Limits on short-range order in an alloy on the NbO net

The infinite NbO net consists of the integer points (x, y, z) with one or two odd coordinates, with metric R² = x² + y² + z². A fraction θ of the sites hold solute atoms (n = 1), and the rest host atoms (n = 0). Each symmetry class of pairs has a mean P = ⟨nᵢnⱼ⟩ and a Warren–Cowley parameter α = (P − θ²)/(θ − θ²).

class | R² | example | pairs per site
1 | 1 | (1,0,0) to (1,1,0) | 2
2 | 2 | (1,0,0) to (0,1,0) | 4
4 | 4 | (0,1,0) to (2,1,0), a site at its midpoint | 2

Bound α₄ from both sides, over all arrangements with (θ, α₁, α₂) = (1/4, 0.8, 0.6), (1/5, 0.1, −0.25), (1/2, −0.1, −0.1), (1/4, −0.1, −0.3) or (1/6, −0.15, −0.2).

An inequality that holds in every state of a small cluster can be averaged over all the cluster's symmetry images. That makes it a linear constraint on the moments (θ, P₁, P₂, P₄) in any configuration, periodic or not. Below, a, b, c, … are the values on a cluster's sites, in order, and brackets give the classes of their pairs. Coexisting domains of periodic structures attain any weighted mean of their moments.

For (1/4, 0.8, 0.6), P = (1 + 3α)/16.
Trivially P₁ ≥ 0, so α₁ ≥ −1/3. Let I be solute atoms only where 2x + 3y + z ≡ 1 mod 6 (9-site cell, space group C2/m), with moments (2/9, 0, 0, 1/18). Let II be solute atoms only where x + y + z ≡ 0 mod 2 (6-site cell, space group Pm-3m), with moments (1/2, 0, 1/2, 1/2). The mixture (9/10) I + (1/10) II attains it.
On the pair a (1,0,0), b (1,1,0) [in class 1], L₁ = ⟨b(1−a)⟩ = θ − P₁ ≥ 0.
P₁ = θ − L₁ ≤ 1/4, so α₁ ≤ 1. Let III be the pure host, with moments (0, 0, 0, 0). Let IV be the pure solute, with moments (1, 1, 1, 1). The mixture (3/4) III + (1/4) IV attains it.

Now fix α₁ = 0.8, so that P₁ = 17/80.
On the right triangle a (1,0,0), b (0,1,0), c (1,1,0) [ac, bc in class 1; ab in 2], the integer N = a+b−c has ⟨N⟩ = θ and ⟨N²⟩ = 3θ − 4P₁ + 2P₂, so N(N−1) ≥ 0 gives L₂ = θ − 2P₁ + P₂ ≥ 0.
P₂ = 2P₁ + L₂ − θ ≥ 7/40, so α₂ ≥ 3/5. Let V be solute atoms only at (0,0,1), (1,0,1), with periods (2,0,0), (0,2,0), (0,0,2) (6-site cell, space group P4₂/mmc), with moments (1/3, 1/6, 0, 1/3). The mixture (3/5) III + (9/40) V + (7/40) IV attains it.
On (1,0,0), (0,1,0) [in class 2], L₃ = ⟨b(1−a)⟩ = θ − P₂ ≥ 0.
P₂ = θ − L₃ ≤ 1/4, so α₂ ≤ 1. The mixture (57/80) III + (3/40) II + (17/80) IV attains it.

Now fix α₂ = 0.6, so that P₁ = 17/80 and P₂ = 7/40.
On (0,1,0), (1,1,0), (2,1,0) [ab, bc in 1; ac in 4], (a−b+c)(a−b+c−1) ≥ 0 gives L₄ = θ − 2P₁ + P₄ ≥ 0.
P₄ = 2P₁ + L₄ − θ ≥ 7/40, so α₄ ≥ 3/5. Let VI be solute atoms only at (1,0,0), (0,1,0), (1,1,0), (1,2,0), (1,3,0), (0,0,1), (1,0,1), (2,0,1), (3,0,1), (0,1,1), (0,1,2), (0,1,3), with periods (2,2,2), (2,−2,2), (−2,2,2) (24-site cell, space group I4₁32), with moments (1/2, 3/8, 1/4, 1/4). The mixture (3/5) III + (3/10) VI + (1/10) IV attains it.
On (0,1,0), (2,1,0) [in class 4], L₅ = ⟨b(1−a)⟩ = θ − P₄ ≥ 0.
P₄ = θ − L₅ ≤ 1/4, so α₄ ≤ 1. The mixture (3/5) III + (9/40) V + (7/40) IV attains it. These bounds on α₄ span 30% of a lone pair's range, −1/3 to 1. They rule out α₄ = 0.

For (1/5, 0.1, −0.25), P = (1 + 4α)/25, so P₁ = 7/125 and P₂ = 0.
On the centred square a (1,0,0), b (0,1,0), c (1,1,0), d (2,1,0), e (1,2,0) [ac, bc, cd, ce in 1; ab, ad, be, de in 2; ae, bd in 4], N = a+b−c+d+e has ⟨N⟩ = 3θ and ⟨N²⟩ = 5θ − 8P₁ + 8P₂ + 4P₄, so N(N−1) ≥ 0 gives L₆ = θ − 4P₁ + 4P₂ + 2P₄ ≥ 0.
P₄ = (4P₁ + L₆ − θ − 4P₂)/2 ≥ 3/250, so α₄ ≥ −7/40. Let VII be solute atoms only at (0,0,1), (0,1,1), with periods (0,2,0), (2,0,2), (2,0,−2) (12-site cell, space group P4₂/mcm), with moments (1/6, 1/12, 0, 1/12). Let VIII be solute atoms only at (1,1,0), (2,1,0), (2,3,0), (0,0,1), (3,0,1), (3,2,1), (1,1,2), (1,2,2), (3,2,2), (0,0,3), (0,3,3), (2,3,3), with periods (4,0,0), (0,4,0), (0,0,4) (48-site cell, space group R-3c), with moments (1/4, 1/16, 0, 0). The mixture (19/125) III + (18/125) VII + (88/125) VIII attains it.
P₄ = θ − L₅ ≤ 1/5, so α₄ ≤ 1. Let IX be solute atoms only where x + z ≡ 0 mod 2 (3-site cell, space group I4/mmm), with moments (1/3, 0, 0, 1/3). The mixture (2/5) III + (33/125) IX + (42/125) V attains it. These bounds on α₄ span 94% of a lone pair's range, −1/4 to 1.

For (1/2, −0.1, −0.1), P = (1 + α)/4, so P₁ = 9/40 and P₂ = 9/40.
On the sites of L₆, N = a+b+c+d+e has ⟨N⟩ = 5θ and ⟨N²⟩ = 5θ + 8P₁ + 8P₂ + 4P₄, so (N−2)(N−3) ≥ 0 gives L₇ = 3 − 10θ + 4P₁ + 4P₂ + 2P₄ ≥ 0.
P₄ = (10θ + L₇ − 3 − 4P₁ − 4P₂)/2 ≥ 1/10, so α₄ ≥ −3/5. Let X be solute atoms only at (0,1,0), (1,1,0), (0,0,1), with periods (1,1,1), (1,−1,1), (2,0,−2) (6-site cell, space group C2/m), with moments (1/2, 1/6, 1/6, 1/3). Let XI be solute atoms only at (0,1,0), (0,0,1), (1,0,1), (0,1,1), (1,0,2), (1,1,2), with periods (2,2,0), (2,0,2), (0,2,2) (12-site cell, space group Ima2), with moments (1/2, 1/4, 1/4, 0). The mixture (3/10) X + (7/10) XI attains it.
P₄ = θ − L₅ ≤ 1/2, so α₄ ≤ 1. Let XII be host atoms only where x + y ≡ 0 mod 2 (3-site cell, space group I4/mmm), with moments (2/3, 1/3, 1/3, 2/3). The mixture (7/40) III + (3/20) IX + (27/40) XII attains it. These bounds on α₄ span 80% of a lone pair's range, −1 to 1.

For (1/4, −0.1, −0.3), P = (1 + 3α)/16, so P₁ = 7/160 and P₂ = 1/160.
On the sites of L₆, N = a+b+c+d+e has ⟨N⟩ = 5θ and ⟨N²⟩ = 5θ + 8P₁ + 8P₂ + 4P₄, so (N−1)(N−2) ≥ 0 gives L₈ = 1 − 5θ + 4P₁ + 4P₂ + 2P₄ ≥ 0.
P₄ = (5θ + L₈ − 1 − 4P₁ − 4P₂)/2 ≥ 1/40, so α₄ ≥ −1/5. Let XIII be solute atoms only where x + y + z ≡ 0 mod 3 (9-site cell, space group P-3m1), with moments (1/3, 0, 1/6, 0). The mixture (9/40) I + (7/10) VIII + (3/80) IX + (3/80) XIII attains it.
P₄ = θ − L₅ ≤ 1/4, so α₄ ≤ 1. The mixture (43/160) III + (39/80) IX + (9/40) V + (3/160) XII attains it. These bounds on α₄ span 90% of a lone pair's range, −1/3 to 1.

For (1/6, −0.15, −0.2), P = (1 + 5α)/36, so P₁ = 1/144 and P₂ = 0.
Trivially P₄ ≥ 0, so α₄ ≥ −1/5. Let XIV be solute atoms only where x − z ≡ 0 mod 4 (6-site cell, space group Cmmm), with moments (1/6, 0, 0, 0). The mixture (1/18) III + (5/6) XIV + (1/9) VIII attains it.
P₄ = θ − L₅ ≤ 1/6, so α₄ ≤ 1. The mixture (1/2) III + (11/24) IX + (1/24) V attains it. These bounds on α₄ span 100% of a lone pair's range, −1/5 to 1.

The searches whose results were kept took 0.04 s, with candidate clusters and inequalities already listed.